Raising a lower bound a few Pauli strings at a time: 8 electrons in 8 orbitals of 2-azabutadiene with its C1–C2 bond stretched to 2.40 Å

2-azabutadiene (C₃H₅N, SMILES C=CN=C, with its heavy atoms numbered from the left), with its C1–C2 bond stretched from 1.33 to 2.40 Å. Bond lengths in Å: N–C4 1.25; C4–H8 1.08. We keep 8 electrons in 8 delocalized RHF/6-31G orbitals, named by their main parts, and freeze the other 22. Filled in the mean field: 1 = σ(C4–H8), 2 = σ(C1–C2) − π(N–C4), 3 = σ(C1–C2) + π(N–C4) + sp(C1), 4 = sp(C1). Empty: 5 = p(C2) + π*(N–C4) + σ*(C1–C2), 6 = p(C2) − π*(N–C4) − σ*(C1–C2), 7 = p(C2) − π*(N–C4) + σ*(C1–C2), 8 = σ*(C4–H8).

We keep only the states in which each of the orbital pairs (1, 8), (2, 7), (3, 6) and (4, 5) holds one up and one down electron. Each electron is then a qubit, which is 0 in the first orbital of its pair and 1 in the second. Qubits 1, 2, 3 and 4 are the pairs' up electrons, and 5, 6, 7 and 8 their down electrons. Leaving out states can only raise the energy, so a lower bound for these qubits is not one for the whole active space. In Pauli strings, with rounded coefficients in millihartree and without its constant or any very small terms, H is defined as the average of this sum and its image under the exchange of qubits 1 ↔ 5, 2 ↔ 6, 3 ↔ 7 and 4 ↔ 8:
14 X1 − 891 Z1 − 20 X2 − 450 Z2 + 48 X3 − 266 Z3 − 22 X4 − 105 Z4 − 11 X1X2 − 6 X1Z2 + 16 X1X3 + 16 X1Z3 + 18 X1X4 − 23 X1Z4 + 158 X1X5 + 21 X1Z5 + 14 Z1Z5 − 24 X1X6 − 12 X1Z6 − 3 Z1X6 + 24 X1X7 + 20 X1Z7 + 24 X1X8 − 30 X1Z8 + 36 X2X3 + 25 X2Z3 + 31 Y2Y3 − 2 Z2X3 − 46 Z2Z3 + 6 X2X4 + 11 X2Z4 + 4 Y2Y4 + 21 Z2X4 − 38 Z2Z4 + 72 X2X6 − 11 X2Z6 + 12 Z2Z6 − 65 X2X7 − 15 X2Z7 + 23 Z2X7 + 16 Z2Z7 − 32 X2X8 + 13 X2Z8 + 21 Z2X8 − 17 Z2Z8 + 70 X3X4 − 36 X3Z4 + 20 Y3Y4 + 38 Z3X4 − 67 Z3Z4 + 54 X3X7 + 37 X3Z7 + 26 Z3Z7 + 53 X3X8 − 70 X3Z8 + 43 Z3X8 − 38 Z3Z8 + 51 X4X8 − 102 X4Z8 + 65 Z4Z8

E₀ is the lowest eigenvalue of this H. Its energy is linear in the moments, the expectation values of Pauli strings. As H is real, we can take the state to be real, so that strings with an odd number of Y's have moment zero. We also average the state over the exchange, so that a string and its image have the same moment. Minimizing ⟨H⟩ over all values of the moments that meet a chosen set of necessary conditions is a semidefinite program, and gives a lower bound (the moment or sum-of-squares hierarchy, or bootstrap).

The conditions that we impose are:
- Box bounds: every moment is within ±1.
- The square O†O has ⟨O†O⟩ ≥ 0 for every real combination O of the operators in a chosen basis, so that their moment matrix ⟨A†B⟩ is positive semidefinite. The basis can hold 1 and any string on one or two qubits, times i if it has an odd number of Y's. Products follow from X² = Y² = Z² = 1, XY = iZ, YZ = iX and ZX = iY. A moment enters the program when it first appears in H or in a condition, so a larger basis can bring new unknowns. So we test a candidate on the known part of its matrix, leaving out the operators whose products with it are new moments.

This H is small enough to diagonalize, so we do that first. To make a trial state, we take the main kets of the exact lowest state, and optimize and round their amplitudes. This trial state, which we don't normalize, gives an upper bound. Its kets give the qubits in order, with Z = 1 on 0 and Z = −1 on 1.
ψ = 100|00000000⟩ − 13|00010001⟩ + 11|00010000⟩ + 11|00000001⟩ − 9|10001000⟩ − 7|01000100⟩ − 7|00100010⟩ − 6|00010010⟩ − 6|00100001⟩ − 5|00110000⟩ − 5|00000011⟩ − 4|00100000⟩ + 4|00100100⟩ − 4|00000010⟩ + 4|01000010⟩ + 3|00010100⟩ + 3|01000001⟩ − 2|01100000⟩ − 2|00000110⟩ + 2|00110001⟩ + 2|00010011⟩ − |01010000⟩ + |01001000⟩ − |00011000⟩ − |10011000⟩ + |10000100⟩ − |01010100⟩ + |11001100⟩ + |01010010⟩ − |00110010⟩ + |10101010⟩ − |00010110⟩ − |10000001⟩ − |01100001⟩ − |10001001⟩ + |10011001⟩ − |00000101⟩ − |01000101⟩ + |00100101⟩ + |01010101⟩ − |00110101⟩ − |00100011⟩ − |01010011⟩ + |00110011⟩
Its energy is U ≈ −1823.958, and its correlation energy, counted from its first ket, is 39. By the gap we mean U minus the lower bound, and by a gain or loss a rise or fall of the lower bound. We also use E₀ to judge our progress and decide when to stop.

We start with these operators in the basis:
Basis: 1, Z1, Z2, X3, Z3, Z4, Z5, Z6, X7, Z7, Z8, X1X5, X2X3, Y2Y3, Z2Z3, Z2Z4, X2X6, X2X7, X2X8, X3X4, X3Z4, Z3X4, Z3Z4, X3X6, X3X7, X3Z7, Z3X7, X3X8, X3Z8, Z3X8, Z3Z8, X4X6, X4X7, X4Z7, Z4X7, Z4Z7, X4X8, X4Z8, Z4X8, Z4Z8, X6X7, Y6Y7, Z6Z7, Z6Z8, X7X8, X7Z8, Z7X8, Z7Z8
The bound is then −2117.4.

At each step we look for single operators or small groups that would rule out the current minimizer, and shortlist them, mainly by cheap estimates that use ψ. We try each candidate by solving again, and keep the one that raises the bound most per operator. Those that we show or work through are picked afterwards: the winner, and a sample that favours large gains and violations. Choices are made before rounding, and ties or very near ties are broken arbitrarily. Gains, losses and computed bounds follow from the rounded gaps, so a very small gain or loss shows as zero. Moments, matrix entries, weights and other diagnostics are each rounded from unrounded values, so they can disagree in the last digits, or show as zero when small. Numbers are computed in floating point unless they are called proved. Proved bounds are rounded outwards, and the windows between them come from the printed numbers, as do percentages. By the minimizer we mean the optimal moments, taken near their analytic centre if they aren't unique.

The dual solution is a certificate: it writes ⟨H⟩ as the bound plus nonnegative terms, such as weighted squares. A term's slack is its value in ψ, so the slacks add up to the gap and show where the bound, or ψ, falls short. In a tight certificate, an operator's square can therefore have a large weight only if the operator nearly annihilates ψ. A certificate's split into squares isn't unique, so squares that we quote in different places can come from different splits.

Step 1. The gap is 293.4. We try 29 candidates, and show 8.
Terms with most slack, taking at most one from each block: 30(1 − ⟨X1Z8⟩) has 30; 24(1 + ⟨X1X7⟩) has 24; 24(1 − ⟨X1X6⟩) has 24.
(a) The minimizer has ⟨X1Z6⟩ = 1 (0.00 in ψ; coefficient −12 in ⟨H⟩, counting every term with this moment), ⟨X1⟩ = −1 (0.00 in ψ; coefficient 14 in ⟨H⟩) and ⟨Z2⟩ = 0.97. For O = Z8 + X1Z8 − Z6Z8,
⟨O†O⟩ = 3 + 2⟨X1⟩ − 2⟨Z2⟩ − 2⟨X1Z6⟩ = 3.00 − 2.00 − 1.94 − 2.00 = −2.94, against 1.0 in ψ.
Adding X1Z8 would bring in 30 new moments, and constrain ⟨X1Z8⟩, ⟨X1X7⟩, ⟨X1Z4⟩, ⟨X1Z7⟩ and 5 more, whose box-bound terms have slack 30 + 24 + 23 + 20 + 76 = 173. It gains 140.1.
(b) The minimizer has ⟨X1Z4⟩ = 1 (0.00 in ψ; coefficient −23 in ⟨H⟩) and ⟨Z4⟩ = 0.89. For O = X7 + X1X7 − Z4X7,
⟨O†O⟩ = 3 + 2⟨X1⟩ − 2⟨Z4⟩ − 2⟨X1Z4⟩ = 3.00 − 2.00 − 1.78 − 2.00 = −2.78, against 1.1 in ψ.
Adding X1X7 would bring in 28 new moments, and constrain ⟨X1Z8⟩, ⟨X1X7⟩, ⟨X1X6⟩, ⟨X1X8⟩ and 6 more, whose box-bound terms have slack 30 + 24 + 24 + 24 + 98 = 200. It gains 162.3.
Gains from other candidates: X5 → 146.8; X1X3 → 158.1; X1X6, Z4X6 and X5X6 → 135.1; X1Z6 → 61.1; X3X5 → 162.3; X5X6 → 61.6.
We keep X1X7. The new certificate has X1X7 in the square of Z7 − 0.96 X1X7 + 0.66 X7Z8 − 0.53 + …, with weight 24, and its cross terms with X1X7 supply all of the coefficient 24 of ⟨X1X7⟩ in ⟨H⟩.

Step 2. The gap is 131.1. We try 29 candidates, and show 10.
Terms with most slack: the square of Z7 − X1X7 + 0.71 X7Z8 − 0.58 X7X8 + … with weight 22 has 36; 21(1 + ⟨X1Z5⟩) has 21; 20(1 + ⟨X1Z7⟩) has 20.
(a) The minimizer has ⟨X1Z6⟩ = 1 (0.00 in ψ; coefficient −12 in ⟨H⟩), ⟨X1Z5⟩ = −1 (0.00 in ψ; coefficient 21 in ⟨H⟩) and ⟨Z1Z2⟩ = 0.95. For O = Z1 − Z2 + X5,
⟨O†O⟩ = 3 − 2⟨Z1Z2⟩ + 2⟨X1Z5⟩ − 2⟨X1Z6⟩ = 3.00 − 1.90 − 2.00 − 2.00 = −2.90, against 1.1 in ψ.
Adding X5 would bring in 32 new moments, and constrain ⟨X1Z5⟩, ⟨X1Z7⟩, ⟨X1Z6⟩ and ⟨X1Z2⟩, whose box-bound terms have slack 21 + 20 + 12 + 6 = 59. It gains 58.2.
(b) For O = X1 + Z5 − Z6,
⟨O†O⟩ = 3 + 2⟨X1Z5⟩ − 2⟨X1Z6⟩ − 2⟨Z1Z2⟩ = 3.00 − 2.00 − 2.00 − 1.90 = −2.90, against 1.1 in ψ.
Adding X1 would bring in 32 new moments, and constrain ⟨X1Z5⟩, ⟨X1Z7⟩, ⟨X1Z6⟩ and ⟨X1Z2⟩, whose box-bound terms have slack 21 + 20 + 12 + 6 = 59. It gains 58.4.
Gains from other candidates: Z1Z2, Z1X5 and Z2X5 → 57.0; iY1Z5 → 20.7; X1Z6 → 34.1; iY1Z6 → 11.6; Z1Z6 and X5Z6 → 33.6; X1Z8 → 35.9; Z2X6 → 11.0; iZ3Y5 → 19.1.
We keep X1.

Step 3. The gap is 72.7. We try 29 candidates, and show 9.
Terms with most slack: the square of Z7 − 0.87 X1X7 − 0.66 X7 − 0.67 + … with weight 24 has 29; 11(1 − ⟨X2Z6⟩) has 11.
(a) The minimizer has ⟨X2Z6⟩ = 1 (0.00 in ψ; coefficient −11 in ⟨H⟩), ⟨X2Z3⟩ = −0.36 and ⟨Z2Z7⟩ = 0.86. For O = iY3Z6 + 0.8 X3 − 0.8 iX2Y3,
⟨O†O⟩ = 2.28 − 1.6⟨Z2Z7⟩ − 1.6⟨X2Z6⟩ + 1.28⟨X2Z3⟩ = 2.28 − 1.38 − 1.60 − 0.46 = −1.16, against 0.73 in ψ.
Adding iX2Y3 and iY3Z6 would bring in 11 new moments. They gain 18.2, and separately they gain 4.7 and 1.9.
(b) The minimizer has ⟨X1X8⟩ = −0.64 (−0.02 in ψ; coefficient 24 in ⟨H⟩) and ⟨Z1⟩ = 0.98. For O = X1X7 + 0.8 iY1X7 + 0.5 X7X8,
⟨O†O⟩ = 1.89 − 1.6⟨Z1⟩ + ⟨X1X8⟩ = 1.89 − 1.57 − 0.64 = −0.32, against 0.30 in ψ.
Adding iY1X7 would bring in 9 new moments. It gains 23.9.
Gains from other candidates: X2 → 17.3; X6 → 17.6; Z1X7 → 3.1; X3Z5 → 3.0; Z4X6 → 10.9; Z6X7 → 16.8; Y7Y8 → 19.7.
We keep iY1X7. To see why iY1X7 and X1X7 go together, note that iY1X7|00000000⟩ = −X1X7|00000000⟩. So this ket of ψ is annihilated by iY1X7 + X1X7. Its square averages to 0.032 in ψ, against 1.0 for iY1X7 alone. The new certificate has iY1X7 in the square of X1X7 + 0.98 iY1X7 + 0.17 X7 − 0.17 X7Z8 + …, with weight 89.

Step 4. The gap is 48.8. We try 29 candidates, and show 13.
Terms with most slack: 11(1 − ⟨X2Z6⟩) has 11; the square of X1X7 + 0.97 iY1X7 + 0.21 X7 − 0.2 + … with weight 71 has 7; 4.0(1 + ⟨Y2Y4⟩) has 4.0.
(a) The minimizer has ⟨X2Z6⟩ = 1 (0.00 in ψ; coefficient −11 in ⟨H⟩), ⟨X2Z3⟩ = −0.38 (0.00 in ψ; coefficient 25 in ⟨H⟩) and ⟨Z2Z7⟩ = 0.87. For O = Z6X7 − 0.8 X2X7 − 0.8 Z3X7,
⟨O†O⟩ = 2.28 − 1.6⟨X2Z6⟩ − 1.6⟨Z2Z7⟩ + 1.28⟨X2Z3⟩ = 2.28 − 1.60 − 1.39 − 0.49 = −1.20, against 0.73 in ψ.
Adding Z6X7 would bring in 17 new moments. It gains 19.1.
(b) The minimizer has ⟨Z1X6⟩ = 1 (0.00 in ψ; coefficient −3 in ⟨H⟩) and ⟨Z1Z7⟩ = 0.88. For O = Z5 − 0.8 X2 − 0.8 Z3,
⟨O†O⟩ = 2.28 − 1.6⟨Z1X6⟩ − 1.6⟨Z1Z7⟩ + 1.28⟨X2Z3⟩ = 2.28 − 1.60 − 1.41 − 0.49 = −1.22, against 0.74 in ψ.
Adding X2 would bring in 17 new moments. It gains 16.2.
Gains from other candidates: X6 → 16.5; Z1X7 → 3.6; Z2X3 → 17.9; X2X4 → 7.0; Z2X4 → 12.6; Z2X7 → 13.4; X2Z8 → 10.7; Z2X8, X6X8 and Y6Y8 → 24.3; X3Z6 → 12.8; Z4X6 → 10.8; Y7Y8 → 7.8.
We keep Z6X7. Note that Z6X7|00000000⟩ = X7|00000000⟩. So this ket of ψ is annihilated by Z6X7 − X7. Its square averages to 0.032 in ψ, against 1.0 for Z6X7 alone. The new certificate has Z6X7 in the square of Z6X7 − 0.79 X7 − 0.61 Z6Z7 + 0.59 Z6 + …, with weight 43.

Step 5. The gap is 29.67. We try 32 candidates, and show 11.
(a) The minimizer has ⟨Z1X6⟩ = 1 (0.00 in ψ; coefficient −3 in ⟨H⟩), ⟨Z1⟩ = 0.98 and ⟨X2⟩ = 0.01. For O = X3Z5 − 0.7 X3 − 0.7 X2X3,
⟨O†O⟩ = 1.98 − 1.4⟨Z1⟩ − 1.4⟨Z1X6⟩ + 0.98⟨X2⟩ = 1.98 − 1.37 − 1.40 + 0.01 = −0.78, against 0.60 in ψ.
Adding X3Z5 would bring in 28 new moments. It gains 3.03.
(b) The minimizer has ⟨Y2Y4⟩ = −1 (0.00 in ψ; coefficient 4 in ⟨H⟩) and ⟨Z2Z3⟩ = 0.92. For O = Y6Y7 + 0.7 X6X7 + 0.7 Y7Y8,
⟨O†O⟩ = 1.98 − 1.4⟨Z2Z3⟩ + 1.4⟨Y2Y4⟩ = 1.98 − 1.29 − 1.40 = −0.71, against 0.65 in ψ.
Adding Y7Y8 would bring in 21 new moments. It gains 8.10.
Gains from other candidates: Z1X4 → 2.60; Z1X7 → 3.04; Z2X7 → 1.39; iY2X8 and iY4X8 → 6.73; X3Z6 → 1.03; iX4Y6 and iX4Y8 → 6.74; iY6X7 and iX7Y8 → 13.14; X6X8 → 5.67; Y6Y8 → 4.50.
We keep Y7Y8. Note that Y7Y8|00000000⟩ = −X7X8|00000000⟩. So this ket of ψ is annihilated by Y7Y8 + X7X8. Its square averages to 0.17 in ψ, against 1.0 for Y7Y8 alone. The new certificate has Y7Y8 in the square of Z7 − 0.99 X7X8 − 0.76 Y7Y8 − 1.22 + …, with weight 25.

Step 6. The gap is 21.57. We try 30 candidates, and show 10.
Terms with most slack: the square of X1X7 + 0.95 iY1X7 + 0.27 X7X8 − 0.21 X7Z8 + … with weight 72 has 6; 3.0(1 − ⟨Z1X6⟩) has 3.0.
(a) The minimizer has ⟨X1Y2Y3⟩ = −0.39 (0.00 in ψ; coefficient 0 in ⟨H⟩), ⟨X1X2X8⟩ = −0.35 (0.00 in ψ; coefficient 0 in ⟨H⟩) and ⟨Z1Z5⟩ = 1.00. For O = X1 + 0.9 iY1Z5 + 0.3 Y2Y3 + 0.3 X2X8,
⟨O†O⟩ = 1.99 − 1.8⟨Z1Z5⟩ + 0.6⟨X1Y2Y3⟩ + 0.6⟨X1X2X8⟩ = 1.99 − 1.80 − 0.23 − 0.21 = −0.25, against 0.19 in ψ.
Adding iY1Z5 would bring in the new moment ⟨Z1X3Z5⟩. It gains 5.15.
(b) The minimizer has ⟨Z1X6⟩ = 1 (0.00 in ψ; coefficient −3 in ⟨H⟩), ⟨Z1⟩ = 0.98 and ⟨X2⟩ = 0.00. For O = X3Z5 − 0.7 X3 − 0.7 X2X3,
⟨O†O⟩ = 1.98 − 1.4⟨Z1⟩ − 1.4⟨Z1X6⟩ + 0.98⟨X2⟩ = 1.98 − 1.37 − 1.40 + 0.00 = −0.79, against 0.60 in ψ.
Adding X3Z5 would bring in 29 new moments. It gains 2.98.
Gains from other candidates: X2 → 3.22; X2 and X2Z5 → 3.67; X6 → 3.01; X1Z7 → 3.06; iY1Z7 → 2.68; Z1X7 → 3.05; Z5X7 → 2.91; Z5X8 → 2.25.
We keep iY1Z5. Note that iY1Z5|00000000⟩ = −X1|00000000⟩. So this ket of ψ is annihilated by iY1Z5 + X1. Its square averages to 0.001 in ψ, against 1.0 for iY1Z5 alone. The new certificate has iY1Z5 in the square of X1 + iY1Z5 − 0.14 Z6 + 0.1 Z1 + …, with weight 81, and its cross terms with iY1Z5 supply 16 of the coefficient 21 of ⟨X1Z5⟩ in ⟨H⟩.

Step 7. The gap is 16.42. We try 30 candidates, and show 11.
(a) The minimizer has ⟨X1X6⟩ = 0.13 (0.02 in ψ; coefficient −24 in ⟨H⟩), ⟨X1X5⟩ = −0.205 (−0.175 in ψ; coefficient 158 in ⟨H⟩), ⟨Z1⟩ = 0.978 and ⟨X1X2⟩ = 0.03. For O = X1X7 + iY1X7 + 0.2 X5X7 − 0.1 X6X7,
⟨O†O⟩ = 2.05 − 2⟨Z1⟩ + 0.4⟨X1X5⟩ − 0.2⟨X1X6⟩ − 0.04⟨X1X2⟩ = 2.0500 − 1.9560 − 0.0820 − 0.0260 − 0.0012 = −0.0152, against 0.0088 in ψ.
Adding X5X7 would bring in 18 new moments. It gains 5.79.
(b) The minimizer has ⟨Z1X6⟩ = 1 (0.00 in ψ; coefficient −3 in ⟨H⟩) and ⟨Z2Z6⟩ = 0.98. For O = Z2 − 0.7 Z6 − 0.7 iY2Z5,
⟨O†O⟩ = 1.98 − 1.4⟨Z2Z6⟩ − 1.4⟨Z1X6⟩ = 1.98 − 1.37 − 1.40 = −0.79, against 0.59 in ψ.
Adding iY2Z5 would bring in 8 new moments. It gains 2.90.
Gains from other candidates: X2 → 2.95; X4 → 1.24; Z1X4 → 2.03; iY1X6 → 1.72; iZ1Y6 → 2.88; Z1X7 → 2.85; iZ1Y7 and iX6Y7 → 4.99; iX2Y3 and iY3Z5 → 3.83; X3Z5 → 2.80.
We keep X5X7.

Step 8. The gap is 10.63. We try 30 candidates, and show 8.
Terms with most slack: 3.0(1 − ⟨Z1X6⟩) has 3.0; the square of Z6X7 − 0.79 Z6Z7 − 0.77 Z7 + 0.69 X1X7 + … with weight 27 has 2.1.
(a) The minimizer has ⟨Z1X6⟩ = 1 (0.00 in ψ; coefficient −3 in ⟨H⟩), ⟨Z1⟩ = 0.98 and ⟨X2⟩ = 0.01. For O = X3Z5 − 0.7 X3 − 0.7 X2X3,
⟨O†O⟩ = 1.98 − 1.4⟨Z1⟩ − 1.4⟨Z1X6⟩ + 0.98⟨X2⟩ = 1.98 − 1.37 − 1.40 + 0.01 = −0.78, against 0.60 in ψ.
Adding X3Z5 would bring in 28 new moments. It gains 2.81.
(b) The minimizer has ⟨Z2Z6⟩ = 0.98. For O = Z2 − 0.7 Z6 − 0.7 iY2Z5,
⟨O†O⟩ = 1.98 − 1.4⟨Z2Z6⟩ − 1.4⟨Z1X6⟩ = 1.98 − 1.37 − 1.40 = −0.79, against 0.59 in ψ.
Adding iY2Z5 would bring in 9 new moments. It gains 2.88.
Gains from other candidates: X2 → 2.84; Z1X3 → 2.46; iZ1Y6 → 2.88; Z1X7 → 2.83; X3Z6 → 1.18; Z5X7 → 2.48.
We keep iY2Z5.

Step 9. The gap is 7.75. We try 29 candidates, and show 11.
Terms with most slack: the square of Z6X7 − 0.83 Z6Z7 − 0.68 Z7 + 0.68 X1X7 + … with weight 27 has 2.1.
(a) The minimizer has ⟨Z1X3Z6⟩ = 0.11 (−0.09 in ψ; coefficient 0 in ⟨H⟩), ⟨Z1⟩ = 0.98, ⟨Z2⟩ = 0.97, ⟨X3⟩ = −0.12, ⟨Z1X3⟩ = −0.07 and ⟨Z2X7⟩ = −0.14. For O = Z5 − Z2X7 + 0.8 X7 − 0.9,
⟨O†O⟩ = 3.45 − 2⟨Z1X3Z6⟩ + 1.6⟨Z1X3⟩ − 1.8⟨Z1⟩ − 1.6⟨Z2⟩ + 1.8⟨Z2X7⟩ − 1.44⟨X3⟩ = 3.45 (diagonal) − 3.73 (cross terms) = −0.28, against 0.11 in ψ.
Adding Z2X7 would bring in 6 new moments. It gains 2.13.
(b) The minimizer has ⟨X1X2X5X7⟩ = 0.43 (−0.01 in ψ; coefficient 0 in ⟨H⟩). For O = X1X5 + 0.9 iX1Y5 − 0.4 X3X6,
⟨O†O⟩ = 1.97 − 1.8⟨Z1⟩ − 0.8⟨X1X2X5X7⟩ = 1.970 − 1.764 − 0.344 = −0.138, against 0.21 in ψ.
Adding iX1Y5 would bring in the new moment ⟨Y1Y5⟩. It gains 0.03. The new minimizer satisfies this square mainly by moving ⟨X1X2X5X7⟩ from 0.43 to −0.01.
Gains from other candidates: X4 → 0.86; X6 and iZ2Y6 → 1.55; iY1X5 → 0.03; Z2X4 → 0.77; iZ2Y4 → 0.94; iZ2Y8 → 0.89; iY4Z6 → 0.87; iZ4Y8 → 0.84; iZ6Y8 → 0.91.
We keep Z2X7. Note that Z2X7|00000000⟩ = Z4X7|00000000⟩. So this ket of ψ is annihilated by Z2X7 − Z4X7. Its square averages to 0.17 in ψ, against 1.0 for Z2X7 alone. The new certificate has Z2X7 in the square of Z7 − 0.38 Z2X7 − 0.37 X7X8 + 0.28 Z4X7 − 0.67 + …, with weight 64, and its cross terms with Z2X7 supply 18 of the coefficient 21 of ⟨Z2X8⟩ in ⟨H⟩.

In tables, O combines the new operators, and perhaps some already in the basis, so that its square has a negative average at the minimizer.

Step 10. The gap is 5.62. We try 29 candidates, and show 6.
The off-diagonal moments that lower the minimizer's energy most, relative to ψ, are ⟨X4Z8⟩ = 0.29 (0.25 in ψ; coefficient −102 in ⟨H⟩), ⟨X2X6⟩ = −0.171 (−0.142 in ψ; coefficient 72 in ⟨H⟩), ⟨X3X7⟩ = −0.16 (−0.13 in ψ; coefficient 54 in ⟨H⟩) and ⟨X2X7⟩ = 0.112 (0.082 in ψ; coefficient −65 in ⟨H⟩).
add | O | ⟨O†O⟩ | in ψ | gain
X4 | X4 − X4Z7 − 0.7 Z8 + 0.7 Z7Z8 − 0.6 X3 + 0.6 X3Z7 | −0.054 | 0.040 | 0.62
X6, Z1X6 | Z1 − X6 + Z1X6 − 1 | −0.17 | 0.065 | 0.13
X8 | X8 − Z3X8 + 0.9 X1X7 + 0.9 iY1X7 + 0.7 Z3X7 − 0.7 Z6X7 | −0.092 | 0.082 | 0.64
iX1Y5 | X1X5 + 0.8 iX1Y5 − 0.5 Z2X7 − 0.4 X3Z4 | −0.43 | 0.41 | 0.06
iY1X5 | X1X5 + 0.8 iY1X5 − 0.5 Z2X7 − 0.4 X3Z4 | −0.43 | 0.41 | 0.06
iY4X7 | (no short one found with round coefficients and a sizeable violation) | – | – | 1.00
We keep iY4X7. The new certificate has iY4X7 in the square of X4X7 + 0.96 iY4X7 − 0.27 Z4X7 − 0.46 + …, with weight 18, and its cross terms with iY4X7 supply −9.0 of the coefficient −22 of ⟨X4⟩ in ⟨H⟩.

Step 11. The gap is 4.62. We try 29 candidates, and show 7.
Terms with most slack: the square of Z7 − 0.85 X1X7 − 0.81 iY1X7 − 1.11 + … with weight 60 has 1.2.
add | O | ⟨O†O⟩ | in ψ | gain
X6, iY6 | X6 − 0.9 Z1 + 0.9 iY6 + 0.5 Z4 + 0.5 Z7 | −0.093 | 0.11 | 0.55
iX1Y5 | X1X5 + 0.8 iX1Y5 − 0.4 Z2X7 − 0.4 X3Z4 | −0.33 | 0.33 | 0.05
iY1X5 | X1X5 + 0.8 iY1X5 − 0.4 Z2X7 − 0.4 X3Z4 | −0.33 | 0.33 | 0.05
X2X4 | Z2 − 0.15 X2X6 − 0.1 X2X4 + 0.1 X2X7 + 0.06 X2X8 − 1 | −0.0054 | 0.013 | 0.58
Z2X8 | Z5 − 0.9 Z2X8 + 0.7 Z3X8 − 0.8 | −0.42 | 0.15 | 0.19
X6Z7, iY6Z7 | X6Z7 + 0.9 iY6Z7 + 0.5 X3Z4 − 0.5 X3Z8 + 0.2 X2X8 + 0.2 Z7X8 | −0.064 | 0.11 | 0.46
X6X8 | Z6 − 0.15 X2X6 + 0.1 X3X6 − 0.1 X6X8 + 0.06 X4X6 − 1 | −0.0054 | 0.013 | 0.71
We keep X6X8.

Steps 12 to 19, showing only what we keep:
step | gap | add | O | ⟨O†O⟩ | in ψ | gain
12 | 3.91 | iY6X8 | X6X8 + 0.9 iY6X8 + 0.7 Z2Z4 − 0.7 Z3Z4 + 0.2 X2X8 | −0.078 | 0.045 | 0.37
13 | 3.54 | iY3X4 | (no short one found with round coefficients and a sizeable violation) | – | – | 0.33
14 | 3.21 | iY2X6 | X2X6 + iY2X6 + 0.6 Z2 − 0.6 Z4Z8 − 0.2 X4X8 | −0.093 | 0.089 | 0.31
15 | 2.899 | X2 | Z1 − Z5 + 0.9 X2 + 0.8 iY2Z5 | −0.35 | 0.057 | 0.256
16 | 2.643 | X8 | X1X7 + iY1X7 + 0.5 X8 − 0.5 Z3X8 + 0.1 X5X7 | −0.027 | 0.022 | 0.211
17 | 2.432 | iY2X7 | X2X7 + iY2X7 − 0.4 Z2 + 0.3 Z4Z8 + 0.2 X6X7 − 0.1 X7X8 | −0.013 | 0.023 | 0.222
18 | 2.210 | iY3X7 | Z7 + iY3X7 + 0.87 X3X7 + 0.12 X2X7 − 0.12 X6X7 − 0.9 | −0.0043 | 0.0035 | 0.120
19 | 2.090 | X6, iY6 | (no short one found with round coefficients and a sizeable violation) | – | – | 0.204

With 20 operators added, the bound is −1825.844 and the gap is 1.886. We stop here, because little is left to gain in this way.

The sum-of-squares certificate for the conditions that we chose, rounded to rational numbers and verified in exact arithmetic, proves E₀ ≥ −1825.844. These are some of its main squares:
weight | operator | slack
395 | X1X7 + 0.98 iY1X7 + 0.18 X5X7 + 0.06 X7 + … | 0.65
74 | X6 + 0.99 iY6 − 0.58 Z6 + 0.57 + … | 0.23
62 | X2X7 + 0.98 iY2X7 + 0.13 X6X7 − 0.14 + … | 0.14
45 | Z7 + 0.31 Z3 − 0.22 X3X7 − 1.49 + … | 0.15
42 | X3X7 + 0.94 iY3X7 + 0.74 X4X7 + 0.62 iY4X7 + … | 0.23
22 | Z3 − 0.66 X3X4 − 0.6 iY3X4 − 0.4 X4X7 + … | 0.07

With the trial state, we have proved −1825.844 ≤ E₀ ≤ −1823.957, a window of 1.887, or 4.8% of ψ's correlation energy. Our earlier diagonalization gave E₀ ≈ −1825.427, so the lower bound is off by 0.417 and the upper by 1.470.